Which occupied and virtual blocks of T1 and T2 matter: 10 electrons in 8 orbitals of the molecule C#CS with its C1–C2 bond stretched to 2.30 Å

The molecule C₂H₂S (SMILES C#CS, with its heavy atoms numbered from the left), with its C1–C2 bond stretched from 1.20 to 2.30 Å. It lies in the xy plane. Bond lengths in Å: C2–S 1.69; S–H5 1.34. We keep 10 electrons in 8 localized RHF/cc-pVDZ orbitals, and freeze the other 20. Filled in the mean field: 1 = σ(S–H5), 2 = sp(S), 3 = sp(C2), 4 = πz(C2–S), 5 = pz(C1). Empty: 6 = πz*(C2–S), 7 = p(C1), 8 = σ*(S–H5).

H = Σ h_pq E_pq + ½ Σ (pq|rs)(E_pq E_rs − δ_qr E_ps), where E_pq = a_p†a_q + b_p†b_q, and a and b annihilate up and down electrons. Our bounds are for this finite model, defined by these rounded integrals, with h_pq = h_qp, (pq|rs) = (qp|rs) = (rs|pq) and all others zero. Repulsion integrals under 8 were replaced by their mean field. All energies are in millihartree.
h11 = −3682, h22 = −3502, h33 = −3198, h44 = −3293, h55 = −2073, h66 = −2954, h77 = −2088, h88 = −2820, h12 = −217, h13 = −41, h18 = −250, h23 = 33, h27 = 9, h28 = −92, h37 = 76, h38 = 5, h45 = −52, h46 = 43, h56 = −176, h78 = 4
(11|11) = 641, (11|22) = 372, (11|33) = 263, (11|44) = 386, (11|55) = 130, (11|66) = 274, (11|77) = 129, (11|88) = 544, (22|22) = 591, (22|33) = 222, (22|44) = 423, (22|55) = 124, (22|66) = 271, (22|77) = 121, (22|88) = 376, (33|33) = 653, (33|44) = 291, (33|55) = 240, (33|66) = 510, (33|77) = 243, (33|88) = 249, (44|44) = 437, (44|55) = 145, (44|66) = 333, (44|77) = 142, (44|88) = 362, (55|55) = 509, (55|66) = 229, (55|77) = 499, (55|88) = 131, (66|66) = 524, (66|77) = 224, (66|88) = 262, (77|77) = 609, (77|88) = 131, (88|88) = 522
(12|12) = 18, (14|14) = 26, (18|18) = 126, (24|24) = 62, (26|26) = 16, (28|28) = 39, (34|34) = 9, (36|36) = 73, (46|46) = 63, (48|48) = 17, (56|56) = 25, (57|57) = 27
(11|12) = 31, (11|13) = −16, (11|18) = −32, (11|28) = 61, (11|37) = −12, (11|38) = 18, (11|46) = −52, (11|56) = 25, (22|18) = 82, (22|23) = 8, (22|27) = −9, (22|28) = −20, (22|37) = −10, (22|38) = 10, (22|46) = −81, (22|56) = 25, (33|13) = 12, (33|18) = 14, (33|23) = −11, (33|37) = −40, (33|38) = −37, (33|45) = 18, (33|46) = 94, (33|56) = 50, (44|12) = 16, (44|18) = 65, (44|28) = 9, (44|37) = −14, (44|46) = −45, (44|56) = 32, (55|37) = 19, (55|38) = −8, (55|46) = 31, (55|56) = −63, (66|18) = 32, (66|23) = −11, (66|37) = −29, (66|38) = −21, (66|45) = 17, (66|46) = 84, (66|56) = 52, (77|37) = 26, (77|38) = −8, (77|46) = 30, (77|56) = −63, (88|12) = 14, (88|13) = −14, (88|18) = −54, (88|28) = 40, (88|37) = −11, (88|38) = 20, (88|46) = −47, (88|56) = 22
(12|18) = 15, (12|28) = 21, (12|46) = −9, (13|18) = 10, (14|16) = −10, (14|24) = 20, (14|26) = −10, (14|48) = 18, (14|68) = −8, (16|24) = −9, (18|28) = −12, (18|38) = −9, (18|46) = −17, (24|26) = −31, (24|48) = 14, (34|36) = 24, (35|36) = 14, (36|68) = −8, (37|56) = −9, (38|46) = −10, (45|46) = 9, (46|56) = 10

We want the energy E of the lowest singlet to within 1.5, using only some blocks of the three-index conditions. A block takes each factor from one class of the mean field's orbitals: occupied (o), {1,2,3,4,5}; virtual (v), {6,7,8}. The variational 2-RDM (two-electron reduced density matrix) lower bound, or bootstrap, is a semidefinite program. Its unknowns are the one- and two-body moments (expectation values), and it minimizes ⟨H⟩ under conditions that the true state meets. The moments that it finds, the minimizer, need not be those of any state. They can be taken real, and averaged over spin rotations and the changes of orbitals' signs that leave H unchanged. We start with the sum rules ⟨N⟩ = 10, ⟨E_pq N⟩ = 10⟨E_pq⟩ and ⟨S²⟩ = 0, and with ⟨O†O⟩ ≥ 0 for every O that removes two electrons (the P condition), adds two (Q) or moves one (G). At each step we try further conditions, shortlist them, and from that list keep the cheapest that meets the target, or else the cheapest that gains at least nine tenths as much as the best. A new block can be a matrix of its own, or share one with other blocks, which adds the entries between them. If it joins the last matrix that we kept, we count only the rise in cost.

For orbital 1, say, α1 = a1†a1, β1 = b1†b1, α1′ = 1 − α1, n1 = E11, m1 = 2 − n1, S1 is its spin, and d1 projects on double occupation. A configuration lists the number of electrons in each orbital. The upper bound comes from a truncated configuration-interaction (CI) trial state, here multireference CISD (up to two electrons moved from 22222000, 22220020 or 22121110), at −18556.29. Its main configurations, with their weights rounded down, are 22222000 76.0%, 22220020 12.2%, 22121110 6.9%, 22022200 1.1%, 22122010 0.62%, 02222002 0.61%. We build several such states with the help of full CI, which is affordable here, and pick one with a small error. Full CI also guides the search, by showing how much is left to gain. Numbers are computed in floating point unless they are called proved. Proved bounds are rounded outwards. Unproved energies and gains can be off by 1 in their last digit, as we round them so that they add up. Working uses the printed numbers, an expectation value given without working uses the unrounded moments, and a 0 may be a small number rounded.

Step 1. P, Q and G give −18571.53, which leaves a gap of 15.24. We show a few of the moments, rounded, in units of 10⁻³. We mostly pick ones that differ a lot from the trial state's, or that a test below depends on.
moment | meaning | trial state | minimizer
n6 | electrons in πz*(C2–S) | 122 | 308
m3n6 | holes in sp(C2) times electrons in πz*(C2–S) | 131 | 250
m5n7 | holes in pz(C1) times electrons in p(C1) | 584 | 753
n6n7 | electrons in πz*(C2–S) times electrons in p(C1) | 87 | 303
S5·S6 | spin correlation of pz(C1) and πz*(C2–S) | −46 | −146
E65 | an electron from pz(C1) to πz*(C2–S) | 106 | 221
E65n6 | an electron from pz(C1) to πz*(C2–S), times electrons in πz*(C2–S) | −10 | −72
Against the trial state, the minimizer changes the terms of H that move no electrons by +27.0. Among the others, it saves most on moving an electron from pz(C1) to πz*(C2–S) (−22.5).
With K = n6 + n7 + n8 electrons excited, ⟨K(K − 1)⟩/⟨K⟩ would be 1 for double excitations alone. It is 1.07 in the trial state and 1.29 in the minimizer, whose excitations come in larger bunches.

To find the numbered tests, we scan thousands of simple three-index inequalities at the minimizer, and pick a few that it breaks, favouring short ones with a large estimated gain.

Erdahl's T2 condition is ⟨O†O + OO†⟩ ≥ 0 for any sum O of products of a creator followed by two annihilators. The three-body terms cancel.
(1) This tests the amplitude for moving an electron from pz(C1) to πz*(C2–S) with the T2 operators u = b6†a5a7 and v = b6†a6a7, writing (u,v) for ⟨u†v + vu†⟩.
(u,u) = ⟨α5β6′α7 + α5′β6α7′⟩ = ⟨α7 + α5′β6 − α5′α7 − β6α7⟩ = 237 + 49 − 191 − 94 = 1
(v,v) = ⟨α6β6′α7 + α6′β6α7′⟩ = ⟨β6 − α6β6 + α6α7 − β6α7⟩ = 154 − 38 + 57 − 94 = 79
(u,v) = ⟨−a6†a5β6 + a6†a5α7⟩ = −(−36) + 15 = 51
For O = 2u − v, (O,O) = 4(1) + 79 − 4(51) = −121, which is impossible. The trial state gives 7.1.

T1 is like T2, but for products of three annihilators.
(2) This tests the amplitude for moving an electron from pz(C1) to πz*(C2–S) with the T1 operators u = a3a6b6, v = a3b5a6 and w = a3a7b7.
(u,u) = ⟨α3α6β6 + α3′α6′β6′⟩ = ⟨α3′ − α3′α6 − α3′β6 + α6β6⟩ = 93 − 54 − 71 + 38 = 6
(v,v) = ⟨α3β5α6 + α3′β5′α6′⟩ = ⟨α6 + α3′β5′ − α3′α6 − β5′α6⟩ = 154 + 60 − 54 − 49 = 111
(w,w) = ⟨α3α7β7 + α3′α7′β7′⟩ = ⟨α3′ − α3′α7 − α3′β7 + α7β7⟩ = 93 − 92 − 10 + 98 = 89
(u,v) = ⟨b6†b5α3′ − b6†b5α6⟩ = 16 − (−36) = 52
(u,w) = ⟨a7†b7†b6a6⟩ = 35
(v,w) = ⟨−a7†b7†b5a6⟩ = 62
For O = 6u − 2v − w, (O,O) = 36(6) + 4(111) + 89 − 24(52) − 12(35) + 4(62) = −671, which is impossible. The trial state gives 358.

A condition's cost is its number of Lagrange multipliers: one for an equation or inequality, and r(r + 1)/2 for each spin block with r rows, which makes 6304 for P, Q and G. Its least eigenvalue is that of its matrix at the current minimizer, in the moments' units, with a row for each distinct product of operators. Its gain is the rise in the bound when we add it and solve again.
condition | cost | least eigenvalue | gain
T1 on ooo | 875 | 595 | 0.00
T1 on oov | 3315 | −14 | 0.76
T1 on ovv | 1155 | −11 | 0.54
T1 on vvv | 37 | 614 | 0.00
T2 on o†oo | 9150 | −4.9 | 0.13
T2 on o†ov | 14175 | −15 | 1.33
T2 on o†vv | 1155 | 608 | 0.00
T2 on v†oo | 3315 | 598 | 0.00
T2 on v†ov | 5130 | −13 | 0.96
T2 on v†vv | 423 | 0.29 | 0.00
We keep T2 on o†ov, and the gap falls to 13.91.

Step 2.
moment | meaning | trial state | minimizer
n6 | electrons in πz*(C2–S) | 122 | 307
m3n6 | holes in sp(C2) times electrons in πz*(C2–S) | 131 | 250
n6n7 | electrons in πz*(C2–S) times electrons in p(C1) | 87 | 292
S5·S6 | spin correlation of pz(C1) and πz*(C2–S) | −46 | −130
E65 | an electron from pz(C1) to πz*(C2–S) | 106 | 209
⟨K(K − 1)⟩/⟨K⟩ is 1.33, against 1.07 in the trial state.

(3) This tests the amplitude for moving an electron from pz(C1) to πz*(C2–S) with the T2 operators u = b6†a5a7, v = b5†a5a7 and w = b6†a6a7.
(u,u) = ⟨α5β6′α7 + α5′β6α7′⟩ = ⟨α7 + α5′β6 − α5′α7 − β6α7⟩ = 219 + 51 − 177 − 96 = −3, which is already impossible
(v,v) = ⟨α5β5′α7 + α5′β5α7′⟩ = ⟨α5′ − α5′β5′ − α5′α7 + β5′α7⟩ = 267 − 161 − 177 + 181 = 110
(w,w) = ⟨α6β6′α7 + α6′β6α7′⟩ = ⟨β6 − α6β6 + α6α7 − β6α7⟩ = 153 − 36 + 50 − 96 = 71
(u,v) = ⟨b6†b5α5′ − b6†b5α7⟩ = −53 − (−3) = −50
(u,w) = ⟨−a6†a5β6 + a6†a5α7⟩ = −(−34) + 12 = 46
(v,w) = ⟨−a5†b6†b5a6⟩ = −87
For O = 4u + v − w, (O,O) = 16(−3) + 110 + 71 + 8(−50) − 8(46) − 2(−87) = −461, which is impossible. The trial state gives 47.

(4) This tests the amplitude for moving an electron from pz(C1) to πz*(C2–S) with the T1 operators u = a3a6b6, v = a3b5a6 and w = a3a4b4.
(u,u) = ⟨α3α6β6 + α3′α6′β6′⟩ = ⟨α3′ − α3′α6 − α3′β6 + α6β6⟩ = 92 − 55 − 70 + 36 = 3
(v,v) = ⟨α3β5α6 + α3′β5′α6′⟩ = ⟨α6 + α3′β5′ − α3′α6 − β5′α6⟩ = 153 + 64 − 55 − 51 = 111
(w,w) = ⟨α3α4β4 + α3′α4′β4′⟩ = ⟨1 − α3′ − α4′ − β4′ + α3′α4′ + α3′β4′ + α4′β4′⟩ = 1000 − 92 − 13 − 13 + 5 + 4 + 8 = 899
(u,v) = ⟨b6†b5α3′ − b6†b5α6⟩ = 15 − (−34) = 49
(u,w) = ⟨a6†b6†b4a4⟩ = −68
(v,w) = ⟨−a6†b5†b4a4⟩ = −6
For O = 12u − 4v + w, (O,O) = 144(3) + 16(111) + 899 − 96(49) + 24(−68) − 8(−6) = −3181, which is impossible. The trial state gives 598.

From here on we list a block on its own only if its least eigenvalue is negative, and among the six lowest for single blocks. We try only a few shared matrices: up to five that add a block to the last matrix that we kept and, from step 3, up to two that pair new blocks of the other type, T1 or T2. Where there are more to choose from, we compare their least eigenvalues, and favour low ones. We solve with 14 conditions, and list 9.
condition | cost | least eigenvalue | gain
T1 on oov | 3315 | −2.6 | 0.26
T1 on ovv | 1155 | −11 | 0.46
T2 on o†oo | 9150 | −0.20 | 0.01
T2 on v†ov | 5130 | −16 | 1.01
T2 on o†ov and o†oo in one matrix | 31650 | −19 | 0.96
T2 on o†ov and o†vv in one matrix | 9030 | −6.6 | 0.23
T2 on o†ov and v†oo in one matrix | 16815 | −4.0 | 0.36
T2 on o†ov and v†ov in one matrix | 22005 | −26 | 5.13
T2 on o†ov and v†vv in one matrix | 5148 | −4.1 | 0.24
We keep T2 on o†ov and v†ov in one matrix, and the gap falls to 8.78.

Step 3. The unit is now 10⁻⁴.
moment | meaning | trial state | minimizer
d7 | p(C1) doubly occupied | 1282 | 992
n6 | electrons in πz*(C2–S) | 1223 | 2352
S5·S6 | spin correlation of pz(C1) and πz*(C2–S) | −464 | −952
E65 | an electron from pz(C1) to πz*(C2–S) | 1057 | 2165
E75E76 | electrons from pz(C1) to p(C1) and from πz*(C2–S) to p(C1) | −323 | −726
⟨K(K − 1)⟩/⟨K⟩ is 1.24, against 1.07 in the trial state.

(5) This tests the amplitude for moving two electrons from pz(C1) and πz*(C2–S) to p(C1) with the T1 operators u = a5a7b7, v = a5b5a6 and w = a5a6b6.
(u,u) = ⟨α5α7β7 + α5′α7′β7′⟩ = ⟨α5′ − α5′α7 − α5′β7 + α7β7⟩ = 2132 − 1479 − 1540 + 992 = 105
(v,v) = ⟨α5β5α6 + α5′β5′α6′⟩ = ⟨α6 + α5′β5′ − α5′α6 − β5′α6⟩ = 1176 + 1145 − 917 − 282 = 1122
(w,w) = ⟨α5α6β6 + α5′α6′β6′⟩ = ⟨α5′ − α5′α6 − α5′β6 + α6β6⟩ = 2132 − 917 − 282 + 348 = 1281
(u,v) = ⟨−a7†b7†b5a6⟩ = 363
(u,w) = ⟨a7†b7†b6a6⟩ = 261
(v,w) = ⟨b6†b5α5′ − b6†b5α6⟩ = −81 − (−120) = 39
For O = 6u − 2v − w, (O,O) = 36(105) + 4(1122) + 1281 − 24(363) − 12(261) + 4(39) = −2139, which is impossible. The trial state gives 3396.

We solve with 14 conditions, and list 9.
condition | cost | least eigenvalue | gain
T1 on oov | 3315 | −26 | 0.23
T1 on ovv | 1155 | −22 | 0.02
T2 on o†oo | 9150 | −8.8 | 0.02
T2 on o†ov, v†ov and o†oo in one matrix | 45150 | −90 | 3.07
T2 on o†ov, v†ov and o†vv in one matrix | 13755 | −121 | 1.42
T2 on o†ov, v†ov and v†oo in one matrix | 24915 | −88 | 1.81
T2 on o†ov, v†ov and v†vv in one matrix | 7983 | −106 | 1.29
T1 on oov and ovv in one matrix | 8295 | −84 | 1.25
T1 on ooo and oov in one matrix | 7490 | −80 | 0.77
We keep T2 on o†ov, v†ov and o†oo in one matrix, and the gap falls to 5.71.

Step 4.
moment | meaning | trial state | minimizer
n6 | electrons in πz*(C2–S) | 1223 | 2123
m3n7 | holes in sp(C2) times electrons in p(C1) | 882 | 1709
S5·S6 | spin correlation of pz(C1) and πz*(C2–S) | −464 | −901
E65 | an electron from pz(C1) to πz*(C2–S) | 1057 | 1904
E73 | an electron from sp(C2) to p(C1) | 1250 | 1876
Against the trial state, the minimizer changes the terms of H that move no electrons by +18.9. Among the others, it saves most on moving an electron from pz(C1) to πz*(C2–S) (−10.8), then an electron from sp(C2) to p(C1) (−3.2).

(6) This tests the amplitude for moving a pair from pz(C1) to p(C1) with the T1 operators u = a3a7b7, v = a5b5a7 and w = a3a5b5.
(u,u) = ⟨α3α7β7 + α3′α7′β7′⟩ = ⟨α3′ − α3′α7 − α3′β7 + α7β7⟩ = 1074
(v,v) = ⟨α5β5α7 + α5′β5′α7′⟩ = ⟨α7 + α5′β5′ − α5′α7 − β5′α7⟩ = 137
(w,w) = ⟨α3α5β5 + α3′α5′β5′⟩ = ⟨1 − α3′ − α5′ − β5′ + α3′α5′ + α3′β5′ + α5′β5′⟩ = 7023
(u,v) = ⟨−a3†b7†b5a5⟩ = −135
(u,w) = ⟨a7†b7†b5a5⟩ = −2755
(v,w) = ⟨a7†a3 − a7†a3α5′ − a7†a3β5′⟩ = 678
For O = 2u − 2v + w, (O,O) = 4(1074) + 4(137) + 7023 − 8(−135) + 4(−2755) − 4(678) = −785, which is impossible. The trial state gives 550.

We solve with 12 conditions, and list 5.
condition | cost | least eigenvalue | gain
T2 on o†ov, v†ov, o†oo and o†vv in one matrix | 20130 | −95 | 1.98
T2 on o†ov, v†ov, o†oo and v†oo in one matrix | 35790 | −126 | 1.51
T2 on o†ov, v†ov, o†oo and v†vv in one matrix | 11808 | −60 | 1.09
T1 on oov and ovv in one matrix | 8295 | −64 | 0.34
T1 on oov and vvv in one matrix | 3982 | −25 | 0.06
We keep T2 on o†ov, v†ov, o†oo and o†vv in one matrix, and the gap falls to 3.73.

Step 5.
moment | meaning | trial state | minimizer
m3n7 | holes in sp(C2) times electrons in p(C1) | 882 | 1623
S3·S7 | spin correlation of sp(C2) and p(C1) | −470 | −884
S5·S6 | spin correlation of pz(C1) and πz*(C2–S) | −464 | −903
E65 | an electron from pz(C1) to πz*(C2–S) | 1057 | 1850
E73 | an electron from sp(C2) to p(C1) | 1250 | 1899

(7) This tests the amplitude for moving an electron from pz(C1) to πz*(C2–S) with the T1 operators u = a3a6a7, v = a3a5a7 and w = a1a5a7.
(u,u) = ⟨α3α6α7 + α3′α6′α7′⟩ = ⟨α3′ − α3′α6 − α3′α7 + α6α7⟩ = 842 − 385 − 700 + 257 = 14
(v,v) = ⟨α3α5α7 + α3′α5′α7′⟩ = ⟨α7 + α3′α5′ − α3′α7 − α5′α7⟩ = 1997 + 240 − 700 − 1512 = 25
(w,w) = ⟨α1α5α7 + α1′α5′α7′⟩ = ⟨α7 + α1′α5′ − α1′α7 − α5′α7⟩ = 1997 + 27 − 36 − 1512 = 476
(u,v) = ⟨−a6†a5α3′ + a6†a5α7⟩ = −117 + 141 = 24
(u,w) = ⟨a3†a6†a5a1⟩ = 12
(v,w) = ⟨−a3†a1α5′ + a3†a1α7⟩ = −24 + 81 = 57
For O = 11u − 10v + w, (O,O) = 121(14) + 100(25) + 476 − 220(24) + 22(12) − 20(57) = −1486, which is impossible. The trial state gives 1419.

We solve with 10 conditions, and list 4.
condition | cost | least eigenvalue | gain
T2 on o†ov, v†ov, o†oo, o†vv and v†oo in one matrix | 39615 | −25 | 0.91
T2 on o†ov, v†ov, o†oo, o†vv and v†vv in one matrix | 13158 | −33 | 1.25
T1 on oov and ovv in one matrix | 8295 | −11 | 0.10
T1 on ooo and ovv in one matrix | 3980 | 1.6 | 0.00
We keep T2 on o†ov, v†ov, o†oo, o†vv and v†vv in one matrix, and the gap falls to 2.48.

Step 6.
moment | meaning | trial state | minimizer
n6 | electrons in πz*(C2–S) | 1223 | 1751
S3·S7 | spin correlation of sp(C2) and p(C1) | −470 | −734
S5·S6 | spin correlation of pz(C1) and πz*(C2–S) | −464 | −755
E65 | an electron from pz(C1) to πz*(C2–S) | 1057 | 1532
E73 | an electron from sp(C2) to p(C1) | 1250 | 1605

We solve with 8 conditions, and list 3.
condition | cost | least eigenvalue | gain
T2 on o†ov, v†ov, o†oo, o†vv, v†vv and v†oo in one matrix | 41910 | −12 | 0.83
T1 on ooo and ovv in one matrix | 3980 | −2.8 | 0.00
T1 on oov and ovv in one matrix | 8295 | 1.1 | 0.00
The last addition has cut the gain of T1 on oov and ovv in one matrix from 0.10 to 0.00. We keep T2 on o†ov, v†ov, o†oo, o†vv, v†vv and v†oo in one matrix, and the gap falls to 1.65.

In one more step we solve with 6 conditions, but find none that narrows the gap, so we stop.

T2′ extends T2 by letting each of its two squares add its own single annihilators, on any of the same orbitals, to O.
These six additions cost 156528, and fall short of the target. For comparison, P, Q and G would leave 5.78 with all of T1 at a cost of 15792, or 1.65 with all of T2′ at a cost of 164856.

For the conditions that we kept, the Lagrange multipliers write H as a constant plus terms with nonnegative expectation values (a sum-of-squares certificate, too long to print). Rounding them and the trial state, checking in exact arithmetic and rounding the result outwards proves −18557.94 ≤ E ≤ −18556.28.
Evaluating the certificate in the trial state shows where the remaining gap is, rounded so as to add up: 0.07 in P, 0.27 in Q, 0.20 in G and 1.11 in T2 on o†ov, v†ov, o†oo, o†vv, v†vv and v†oo in one matrix. Full CI gives −18557.12, so 0.83 of the gap is the trial state's own error.